Which parts of the repulsion open the window

Example 1: nitric acid with its N–O4 bond stretched to 1.40 Å, in STO-3G

Nitric acid (HNO₃, SMILES O[N+](=O)[O-], with its heavy atoms numbered from the left), with its N–O4 bond stretched from 1.17 to 1.40 Å. Its nuclei are fixed at these points, in Å:
O1 0.457 −1.174 0
N −0.071 0.113 0
O3 −1.254 0.175 0
O4 0.891 1.131 0
H −0.251 −1.841 0
We keep 24 electrons in 17 localized RHF/STO-3G orbitals, and freeze 8 core electrons. Filled in Hartree–Fock: 1 = sp(O1), 2 = pz(O1), 3 = σ(O1–N), 4 = σ(O1–H), 5 = σ(N–O3), 6 = πz(N–O3), 7 = σ(N–O4), 8 = πz(N–O4), 9 = s(O3), 10 = p(O3), 11 = s(O4), 12 = p(O4). Empty: 13 = σ*(O1–N), 14 = σ*(O1–H), 15 = σ*(N–O3), 16 = πz*(O3–N–O4), 17 = σ*(N–O4).

H is the Hamiltonian in these orbitals, defined by its integrals rounded to doubles, and E₀ is its lowest singlet energy, in this finite basis and not the continuum. Energies are in millihartree, measured from the Hartree–Fock energy, rounded to −275.63841 hartree. Hartree–Fock means the solution that our iterations reach, which need not be the lowest. Bounds are proved, rounding errors included, and other numbers are only computed. The bounds are rounded outwards, and the windows between them come from the printed numbers. A solve can stop short of its optimum, usually by under 0.1 millihartree, so two solves of the same program can differ slightly.

A lower bound L comes from a semidefinite program that writes H − L as a sum of squares, plus terms that vanish at this electron number and spin. The P, Q and G conditions supply the squares O†O in which O is a sum of terms a_p a_q (P), of terms a†_p a†_q (Q), or of terms a†_p a_q and a constant (G). The T2′ condition supplies (C + u)†(C + u) + (C + v)(C + v)†, whose three-body parts cancel. Here C is a sum of cubic terms a†_p a_q a_r, and u and v are sums of single annihilators. The T1 condition supplies C†C + CC† with C a sum of terms a_p a_q a_r. For a singlet, T1 and T2′ each split by the spin of C, into a doublet and a quartet part. The quartet part of T2′ has no u or v, so it is plain T2. The dual program minimizes the energy over one- and two-electron density matrices that give the vanishing terms a zero mean and no allowed square a negative one. No real state need have these relaxed density matrices. A square's mean is a quadratic form in its coefficients, so each condition says that this form's matrix has no negative eigenvalue. To write it, we normal-order the terms with respect to Hartree–Fock, and count distinct products of spin-orbital operators as orthonormal.

In the tables of lower bounds, each row adds its own conditions to P, Q and G. T2′ there means its doublet part. Some rows restrict the index triples pqr of C, but not u and v. Occupied means filled in Hartree–Fock. Before the bound comes the lowest eigenvalue of the added matrix at the relaxed density matrices of P, Q and G, in thousandths. A negative eigenvalue is a violation, and any above −0.05 is shown as 0. Upper bounds come from selected-CI trial states of up to about a million determinants. For each state we try two or more choices of orbitals and starting point, suggested by a rough solve with the whole T2′ doublet, and keep the most promising. The number in brackets after each upper bound is the state's second-order perturbation correction, which estimates how far the bound is from the truth, unless the search has missed a lower state. Where a second-order correction has too many terms to sum, we estimate it from a random sample of them.

Write H as its Hartree–Fock energy plus F + V, where F is the Fock operator and V the repulsion, both normal-ordered with respect to Hartree–Fock. Without V the lower bound would be exact: the orbital energies have a gap of 483, and for any chemical potential μ in that gap, F − μ(N̂ − N) is a sum of squares, where N̂ counts the electrons and N is their number. To see what makes it inexact we now alter H, and let E₀ be the lowest singlet energy of each altered Hamiltonian.

First we replace V by λV, to see how fast each window opens. Second order (MP2) gives E₀ ≈ −227.9 λ². From the second table on, the exponent is the power of λ that the window follows since the table before, wherever both windows exceed 0.02.

At λ = 0.2, second order gives −9.1, and E₀ ≤ −9.274 (0.00).
conditions | T2′ triples | lowest eigenvalue | E₀ ≥ | window
P, Q and G alone | 0 | – | −10.670 | 1.396
T1 | – | −0.3 | −10.261 | 0.987
T2′ with q or r occupied | 4488 | −0.6 | −9.351 | 0.077
T2′ in full | 4913 | −0.8 | −9.280 | 0.006

At λ = 0.5, second order gives −57.0, and E₀ ≤ −60.654 (0.00).
conditions | T2′ triples | lowest eigenvalue | E₀ ≥ | window | exponent
P, Q and G alone | 0 | – | −70.865 | 10.211 | 2.2
T1 | – | −1.8 | −68.298 | 7.644 | 2.2
T2′ with q or r occupied | 4488 | −4.4 | −61.674 | 1.020 | 2.8
T2′ in full | 4913 | −6.2 | −60.824 | 0.170 | –

At λ = 0.75, second order gives −128.2, and E₀ ≤ −144.672 (−0.01).
conditions | T2′ triples | lowest eigenvalue | E₀ ≥ | window | exponent
P, Q and G alone | 0 | – | −172.542 | 27.870 | 2.5
T1 | – | −5.8 | −166.602 | 21.930 | 2.6
T2′ with q or r occupied | 4488 | −12.5 | −149.162 | 4.490 | 3.7
T2′ in full | 4913 | −16.9 | −145.784 | 1.112 | 4.6

At λ = 1, second order gives −227.9, and E₀ ≤ −280.111 (−0.07).
conditions | T2′ triples | lowest eigenvalue | E₀ ≥ | window | exponent
P, Q and G alone | 0 | – | −341.282 | 61.171 | 2.7
T1 | – | −17.0 | −331.103 | 50.992 | 2.9
T2′ with q or r occupied | 4488 | −30.4 | −294.868 | 14.757 | 4.1
T2′ in full | 4913 | −39.8 | −285.057 | 4.946 | 5.2

At λ = 1.2, second order gives −328.2, and E₀ ≤ −442.992 (−0.30).
conditions | T2′ triples | lowest eigenvalue | E₀ ≥ | window | exponent
P, Q and G alone | 0 | – | −546.985 | 103.993 | 2.9
T1 | – | −26.8 | −533.861 | 90.869 | 3.2
T2′ with q or r occupied | 4488 | −60.1 | −476.609 | 33.617 | 4.5
T2′ in full | 4913 | −77.6 | −456.838 | 13.846 | 5.6

Now we go back to the true F and V, but keep only some classes of V's terms. The class (pq|rs) holds the terms that move one electron from q to p and another from s to r, and their adjoints, where f is a filled orbital and e an empty one.
- (fe|fe): double excitations.
- (fe|ef): exchange between a hole and a particle.
- (ff|ee): attraction between a hole and a particle.
- (ff|ff): scattering of two holes.
- (ee|ee): scattering of two particles.
- (ff|fe): a hole making a particle–hole pair.
- (ee|fe): a particle making a particle–hole pair.
We start from all of them. Each round tries removing each class but the double excitations, and keeps the removal that leaves the narrowest T2′ window. We never keep the attraction without both kinds of scattering, which balance it. Before each result we give the first-order change in energy, from the previous trial state. The count of electrons is for the new trial state.

Round 1.
removed | first-order change | electrons in empty orbitals | E₀ ≤ | with P, Q and G, ≥ | window | lowest T2′ eigenvalue | with T2′, ≥ | window
(fe|ef) | −151.5 | 1.456 | −583.73 (−0.66) | −829.08 | 245.35 | −205.5 | −608.94 | 25.21
(ff|ee) | 520.4 | 0.056 | −112.13 (0.00) | −115.80 | 3.67 | −1.1 | −112.96 | 0.83
(ff|ff) and (ff|ee) | 365.2 | 0.084 | −135.28 (0.00) | −144.84 | 9.56 | −2.6 | −136.32 | 1.04
(ee|ee) and (ff|ee) | 381.6 | 0.077 | −130.22 (0.00) | −138.22 | 8.00 | −3.0 | −131.06 | 0.84
(ff|fe) | 75.1 | 0.338 | −259.52 (−0.06) | −364.93 | 105.41 | −60.6 | −268.94 | 9.42
(ee|fe) | 29.3 | 0.411 | −276.24 (−0.07) | −387.78 | 111.54 | −71.4 | −289.02 | 12.78
We remove (ff|ee).

Round 2.
removed | first-order change | electrons in empty orbitals | E₀ ≤ | with P, Q and G, ≥ | window | lowest T2′ eigenvalue | with T2′, ≥ | window
(fe|ef) | −23.8 | 0.095 | −144.08 (0.00) | −150.43 | 6.35 | −1.4 | −145.92 | 1.84
(ff|ff) | −18.6 | 0.084 | −135.28 (0.00) | −144.84 | 9.56 | −2.6 | −136.32 | 1.04
(ee|ee) | −15.3 | 0.077 | −130.22 (0.00) | −138.22 | 8.00 | −3.0 | −131.06 | 0.84
(ff|fe) | 4.5 | 0.052 | −110.39 (0.00) | −114.22 | 3.83 | −1.1 | −111.09 | 0.70
(ee|fe) | 1.9 | 0.054 | −111.59 (0.00) | −115.64 | 4.05 | −1.2 | −112.37 | 0.78
We remove (ff|fe).

Round 3.
removed | first-order change | electrons in empty orbitals | E₀ ≤ | with P, Q and G, ≥ | window | lowest T2′ eigenvalue | with T2′, ≥ | window
(fe|ef) | −22.8 | 0.085 | −140.55 (0.00) | −146.71 | 6.16 | −1.5 | −142.08 | 1.53
(ff|ff) | −17.7 | 0.076 | −132.25 (0.00) | −141.41 | 9.16 | −2.5 | −133.02 | 0.77
(ee|ee) | −14.7 | 0.071 | −127.65 (0.00) | −136.36 | 8.71 | −3.0 | −128.33 | 0.68
(ee|fe) | 2.4 | 0.051 | −109.20 (0.00) | −112.23 | 3.03 | −1.1 | −109.71 | 0.51
We remove (ee|fe).

Last, we sort V's terms by how local they are. Put each empty orbital with the filled orbital that it has the largest exchange integral with. That gives the domains {1}, {2}, {3, 13}, {4, 14}, {5, 15}, {6, 16}, {7, 17}, {8}, {9}, {10}, {11} and {12}, each with one pair of electrons. We keep all of F. The only terms that the last row lacks are those that transfer two electrons between domains.
terms kept | first-order change | electrons in empty orbitals | E₀ ≤ | with P, Q and G, ≥ | window | lowest T2′ eigenvalue | with T2′, ≥ | window
all four indices in one domain | – | 0.143 | −93.65 (0.00) | −93.81 | 0.16 | −1.2 | −93.66 | 0.01
also those that leave each electron in its own domain | −1.3 | 0.171 | −129.31 (0.00) | −135.48 | 6.17 | −19.1 | −129.73 | 0.42
also those that swap electrons between two domains | 8.2 | 0.171 | −128.66 (0.00) | −141.77 | 13.11 | −18.9 | −129.04 | 0.38
also those that transfer one electron in all | −10.1 | 0.290 | −208.31 (−0.01) | −279.05 | 70.74 | −53.8 | −215.22 | 6.91

Example 2: chlorine peroxide with its O2–O3–Cl4 angle at 165°, in STO-3G

The definitions and methods carry over from above, with every symbol now referring to this example.

Chlorine peroxide (Cl₂O₂, SMILES ClOOCl, with its heavy atoms numbered from the left), with its O2–O3–Cl4 angle set to 165°. Its nuclei are fixed at these points, in Å:
Cl1 −0.075 0.199 −1.985
O2 0.671 0.775 −0.517
O3 0.129 0.289 0.583
Cl4 −0.302 −0.7 1.955
We keep 26 electrons in 16 localized RHF/STO-3G orbitals, and freeze 24 core electrons. Filled in Hartree–Fock: 1 = s(Cl1), 2 = p(Cl1), 3 = p′(Cl1), 4 = σ(Cl1–O2), 5 = s(O2), 6 = p(O2), 7 = σ(O2–O3), 8 = sp(O3), 9 = p(O3), 10 = σ(O3–Cl4), 11 = s(Cl4), 12 = p(Cl4), 13 = p′(Cl4). Empty: 14 = σ*(Cl1–O2), 15 = σ*(O2–O3), 16 = σ*(O3–Cl4).

Energies are in millihartree, measured from the Hartree–Fock energy, rounded to −1056.56079 hartree.

Write H as its Hartree–Fock energy plus F + V, where F is the Fock operator and V the repulsion, both normal-ordered with respect to Hartree–Fock. Without V the lower bound would be exact: the orbital energies have a gap of 414, and for any chemical potential μ in that gap, F − μ(N̂ − N) is a sum of squares, where N̂ counts the electrons and N is their number.

First we replace V by λV, to see how fast each window opens. Second order (MP2) gives E₀ ≈ −126.2 λ².

At λ = 0.4, second order gives −20.2, and E₀ ≤ −22.228 (0.00).
conditions | T2′ triples | lowest eigenvalue | E₀ ≥ | window
P, Q and G alone | 0 | – | −24.156 | 1.928
T1 | – | −0.8 | −23.813 | 1.585
T2 quartet | – | −0.7 | −23.006 | 0.778
T2′ with q or r occupied | 3952 | −1.4 | −22.369 | 0.141
T2′ in full | 4096 | −2.2 | −22.254 | 0.026

At λ = 0.6, second order gives −45.4, and E₀ ≤ −53.424 (0.00).
conditions | T2′ triples | lowest eigenvalue | E₀ ≥ | window | exponent
P, Q and G alone | 0 | – | −58.760 | 5.336 | 2.5
T1 | – | −2.3 | −57.965 | 4.541 | 2.6
T2 quartet | – | −2.2 | −56.006 | 2.582 | 3.0
T2′ with q or r occupied | 3952 | −4.0 | −54.067 | 0.643 | 3.7
T2′ in full | 4096 | −6.1 | −53.576 | 0.152 | 4.4

At λ = 0.8, second order gives −80.8, and E₀ ≤ −103.619 (0.00).
conditions | T2′ triples | lowest eigenvalue | E₀ ≥ | window | exponent
P, Q and G alone | 0 | – | −116.308 | 12.689 | 3.0
T1 | – | −5.5 | −114.770 | 11.151 | 3.1
T2 quartet | – | −5.5 | −110.717 | 7.098 | 3.5
T2′ with q or r occupied | 3952 | −10.2 | −105.895 | 2.276 | 4.4
T2′ in full | 4096 | −15.4 | −104.299 | 0.680 | 5.2

At λ = 1, second order gives −126.2, and E₀ ≤ −184.455 (0.00).
conditions | T2′ triples | lowest eigenvalue | E₀ ≥ | window | exponent
P, Q and G alone | 0 | – | −213.706 | 29.251 | 3.7
T1 | – | −12.0 | −211.319 | 26.864 | 3.9
T2 quartet | – | −15.5 | −203.250 | 18.795 | 4.4
T2′ with q or r occupied | 3952 | −26.7 | −192.277 | 7.822 | 5.5
T2′ in full | 4096 | −39.0 | −187.264 | 2.809 | 6.4

At λ = 1.2, second order gives −181.7, and E₀ ≤ −335.138 (0.00).
conditions | T2′ triples | lowest eigenvalue | E₀ ≥ | window | exponent
P, Q and G alone | 0 | – | −403.352 | 68.214 | 4.6
T1 | – | −29.7 | −399.791 | 64.653 | 4.8
T2 quartet | – | −26.5 | −389.528 | 54.390 | 5.8
T2′ with q or r occupied | 3952 | −55.8 | −367.647 | 32.509 | 7.8
T2′ in full | 4096 | −72.6 | −350.790 | 15.652 | 9.4

Now we go back to the true F and V, but keep only some classes of V's terms.
We start from the double excitations alone. Each round tries adding each other class, and keeps the addition that leaves the narrowest T2′ window.

Round 1.
added | first-order change | electrons in empty orbitals | E₀ ≤ | with P, Q and G, ≥ | window | lowest T2′ eigenvalue | with T2′, ≥ | window
nothing, so (fe|fe) alone | – | 0.138 | −122.26 (0.00) | −134.60 | 12.34 | −10.0 | −122.28 | 0.02
(fe|ef) | 43.3 | 0.079 | −91.65 (0.00) | −99.80 | 8.15 | −6.6 | −91.78 | 0.13
(ff|ee), (ff|ff) and (ee|ee) | −65.7 | 0.917 | −294.62 (0.00) | −369.14 | 74.52 | −114.0 | −300.96 | 6.34
(ff|ff) | 45.2 | 0.075 | −90.76 (0.00) | −93.78 | 3.02 | −1.8 | −91.12 | 0.36
(ee|ee) | 37.7 | 0.080 | −94.53 (0.00) | −98.12 | 3.59 | −2.0 | −94.94 | 0.41
(ff|fe) | 0.0 | 0.200 | −137.55 (0.00) | −167.53 | 29.98 | −27.7 | −139.24 | 1.69
(ee|fe) | 0.0 | 0.162 | −129.91 (0.00) | −152.03 | 22.12 | −20.1 | −130.43 | 0.52
We add (fe|ef).

Round 2.
added | first-order change | electrons in empty orbitals | E₀ ≤ | with P, Q and G, ≥ | window | lowest T2′ eigenvalue | with T2′, ≥ | window
(ff|ee), (ff|ff) and (ee|ee) | −36.0 | 0.315 | −162.82 (0.00) | −186.84 | 24.02 | −29.5 | −164.87 | 2.05
(ff|ff) | 27.3 | 0.047 | −71.69 (0.00) | −73.85 | 2.16 | −1.5 | −71.86 | 0.17
(ee|ee) | 22.1 | 0.050 | −74.48 (0.00) | −76.97 | 2.49 | −1.6 | −74.67 | 0.19
(ff|fe) | 0.0 | 0.095 | −96.99 (0.00) | −111.50 | 14.51 | −10.9 | −97.45 | 0.46
(ee|fe) | 0.0 | 0.087 | −94.78 (0.00) | −106.84 | 12.06 | −8.5 | −95.08 | 0.30
We add (ff|ff).

Round 3.
added | first-order change | electrons in empty orbitals | E₀ ≤ | with P, Q and G, ≥ | window | lowest T2′ eigenvalue | with T2′, ≥ | window
(ff|ee) and (ee|ee) | −37.5 | 0.315 | −162.82 (0.00) | −186.84 | 24.02 | −29.5 | −164.87 | 2.05
(ee|ee) | 12.6 | 0.033 | −61.17 (0.00) | −61.99 | 0.82 | −0.6 | −61.35 | 0.18
(ff|fe) | 0.0 | 0.052 | −74.29 (0.00) | −77.42 | 3.13 | −1.8 | −74.53 | 0.24
(ee|fe) | 0.0 | 0.050 | −73.37 (0.00) | −76.61 | 3.24 | −1.9 | −73.61 | 0.24
We add (ee|ee).

Last, we sort V's terms by how local they are. Put each empty orbital with the filled orbital that it has the largest exchange integral with. That gives the domains {1}, {2}, {3}, {4, 14}, {5}, {6}, {7, 15}, {8}, {9}, {10, 16}, {11}, {12} and {13}, each with one pair of electrons.
terms kept | first-order change | electrons in empty orbitals | E₀ ≤ | with P, Q and G, ≥ | window | lowest T2′ eigenvalue | with T2′, ≥ | window
all four indices in one domain | – | 0.173 | −87.65 (0.00) | −88.05 | 0.40 | −4.8 | −87.68 | 0.03
also those that leave each electron in its own domain | −5.3 | 1.887 | −176.79 (0.00) | −195.08 | 18.29 | −32.9 | −178.56 | 1.77
also those that swap electrons between two domains | 78.7 | 0.890 | −125.80 (0.00) | −143.73 | 17.93 | −32.0 | −127.15 | 1.35
also those that transfer one electron in all | 17.6 | 0.528 | −156.24 (0.00) | −186.25 | 30.01 | −47.0 | −159.04 | 2.80

Example 3: trisilane with its Si2–H8 bond stretched to 2.00 Å, in STO-3G

The definitions and methods carry over from above, with every symbol now referring to this example.

Trisilane (H₈Si₃, SMILES [SiH3][SiH2][SiH3], with its heavy atoms numbered from the left), with its Si2–H8 bond stretched from 1.47 to 2.00 Å. Its nuclei are fixed at these points, in Å:
Si1 0.002 −0.398 −1.964
Si2 −0.03 0.826 0
Si3 0.002 −0.398 1.964
H4 −1.148 −1.302 −2.054
H5 1.198 −1.24 −2.054
H6 −0.019 0.414 −3.183
H7 −1.206 1.715 0
H8 1.499 2.115 0
H9 1.198 −1.24 2.054
H10 −1.148 −1.302 2.054
H11 −0.019 0.414 3.183
We keep 20 electrons in 20 localized RHF/STO-3G orbitals, and freeze 30 core electrons. Filled in Hartree–Fock: 1 = σ(Si1–Si2), 2 = σ(Si1–H4), 3 = σ(Si1–H5), 4 = σ(Si1–H6), 5 = σ(Si2–Si3), 6 = σ(Si2–H7), 7 = σ(Si2–H8), 8 = σ(Si3–H9), 9 = σ(Si3–H10), 10 = σ(Si3–H11). Empty: 11 = σ*(Si1–Si2), 12 = σ*(Si1–H4), 13 = σ*(Si1–H5), 14 = σ*(Si1–H6), 15 = σ*(Si2–Si3), 16 = σ*(Si2–H7), 17 = σ*(Si2–H8), 18 = σ*(Si3–H9), 19 = σ*(Si3–H10), 20 = σ*(Si3–H11).

Energies are in millihartree, measured from the Hartree–Fock energy, rounded to −861.39426 hartree.

We use the doublet part of T2′, in which C has spin ½ and is a sum of terms E_pq a_r, where E_pq = a†_p↑ a_q↑ + a†_p↓ a_q↓.

Write H as its Hartree–Fock energy plus F + V, where F is the Fock operator and V the repulsion, both normal-ordered with respect to Hartree–Fock. Without V the lower bound would be exact: the orbital energies have a gap of 583, and for any chemical potential μ in that gap, F − μ(N̂ − N) is a sum of squares, where N̂ counts the electrons and N is their number.

First we raise the energy of every empty orbital in F by δ, which weakens the correlation. Let E₂ be the second-order (MP2) energy. From the second table on, the exponent is the power of E₂ that the window follows since the table before, wherever both windows exceed 0.02.

At δ = 1500, E₂ = −49.6 and E₀ ≤ −56.397 (0.00).
conditions | T2′ triples | lowest eigenvalue | E₀ ≥ | window
P, Q and G alone | 0 | – | −77.986 | 21.589
T2′ with q or r occupied | 6000 | −4.3 | −56.688 | 0.291
T2′ in full | 8000 | −5.2 | −56.441 | 0.044

At δ = 500, E₂ = −84.7 and E₀ ≤ −106.920 (−0.02).
conditions | T2′ triples | lowest eigenvalue | E₀ ≥ | window | exponent
P, Q and G alone | 0 | – | −146.733 | 39.813 | 1.1
T2′ with q or r occupied | 6000 | −14.0 | −108.226 | 1.306 | 2.8
T2′ in full | 8000 | −17.2 | −107.165 | 0.245 | 3.2

At δ = 200, E₂ = −107.8 and E₀ ≤ −147.265 (−0.07).
conditions | T2′ triples | lowest eigenvalue | E₀ ≥ | window | exponent
P, Q and G alone | 0 | – | −200.792 | 53.527 | 1.2
T2′ with q or r occupied | 6000 | −24.8 | −150.092 | 2.827 | 3.2
T2′ in full | 8000 | −30.4 | −147.876 | 0.611 | 3.8

At δ = 0, E₂ = −132.3 and E₀ ≤ −198.591 (−0.21).
conditions | T2′ triples | lowest eigenvalue | E₀ ≥ | window | exponent
P, Q and G alone | 0 | – | −268.685 | 70.094 | 1.3
T2′ with q or r occupied | 6000 | −41.4 | −204.488 | 5.897 | 3.6
T2′ in full | 8000 | −50.5 | −200.064 | 1.473 | 4.3

At δ = −200, E₂ = −172.3 and E₀ ≤ −314.252 (−1.3).
conditions | T2′ triples | lowest eigenvalue | E₀ ≥ | window | exponent
P, Q and G alone | 0 | – | −419.766 | 105.514 | 1.5
T2′ with q or r occupied | 6000 | −85.0 | −332.218 | 17.966 | 4.2
T2′ in full | 8000 | −103.7 | −320.489 | 6.237 | 5.5

Now we go back to the true F and V, but keep only some classes of V's terms.
We start from the double excitations alone. Each round tries adding each other class, and keeps the addition that leaves the narrowest T2′ window.

Round 1.
added | first-order change | electrons in empty orbitals | E₀ ≤ | with P, Q and G, ≥ | window | lowest T2′ eigenvalue | with T2′, ≥ | window
nothing, so (fe|fe) alone | – | 0.146 | −130.74 (−0.03) | −176.45 | 45.71 | −24.5 | −130.79 | 0.05
(fe|ef) | 26.5 | 0.102 | −109.75 (−0.02) | −142.44 | 32.69 | −15.7 | −109.82 | 0.07
(ff|ee), (ff|ff) and (ee|ee) | −67.0 | 0.707 | −280.49 (−0.37) | −412.46 | 131.97 | −114.6 | −282.81 | 2.32
(ff|ff) | 38.8 | 0.087 | −101.63 (−0.01) | −113.66 | 12.03 | −4.0 | −102.18 | 0.55
(ee|ee) | 36.2 | 0.089 | −103.20 (−0.01) | −114.60 | 11.40 | −4.0 | −103.81 | 0.61
(ff|fe) | 0.0 | 0.158 | −133.95 (−0.07) | −197.92 | 63.97 | −31.7 | −134.28 | 0.33
(ee|fe) | 0.0 | 0.157 | −134.00 (−0.08) | −202.04 | 68.04 | −33.5 | −134.39 | 0.39
We add (fe|ef).

Round 2.
added | first-order change | electrons in empty orbitals | E₀ ≤ | with P, Q and G, ≥ | window | lowest T2′ eigenvalue | with T2′, ≥ | window
(ff|ee), (ff|ff) and (ee|ee) | −46.5 | 0.337 | −195.46 (−0.10) | −264.13 | 68.67 | −49.2 | −196.57 | 1.11
(ff|ff) | 27.6 | 0.065 | −88.19 (−0.01) | −97.75 | 9.56 | −3.0 | −88.53 | 0.34
(ee|ee) | 25.5 | 0.067 | −89.48 (−0.01) | −98.51 | 9.03 | −3.0 | −89.87 | 0.39
(ff|fe) | 0.0 | 0.107 | −111.50 (−0.04) | −153.00 | 41.50 | −18.8 | −111.77 | 0.27
(ee|fe) | 0.0 | 0.107 | −111.51 (−0.04) | −154.84 | 43.33 | −18.7 | −111.80 | 0.29
We add (ff|fe).

Last, we sort V's terms by how local they are. Put each empty orbital with the filled orbital that it has the largest exchange integral with. That gives the domains {1, 11}, {2, 12}, {3, 13}, {4, 14}, {5, 15}, {6, 16}, {7, 17}, {8, 18}, {9, 19} and {10, 20}, each with one pair of electrons.
terms kept | first-order change | electrons in empty orbitals | E₀ ≤ | with P, Q and G, ≥ | window | lowest T2′ eigenvalue | with T2′, ≥ | window
all four indices in one domain | – | 0.277 | −153.33 (0.00) | −153.98 | 0.65 | −29.4 | −153.35 | 0.02
also those that leave each electron in its own domain | −0.3 | 0.287 | −166.59 (0.00) | −170.04 | 3.45 | −26.1 | −166.69 | 0.10
also those that swap electrons between two domains | 4.7 | 0.302 | −168.64 (0.00) | −181.26 | 12.62 | −15.1 | −168.79 | 0.15
also those that transfer one electron in all | −5.5 | 0.345 | −188.58 (−0.08) | −222.26 | 33.68 | −42.7 | −189.29 | 0.71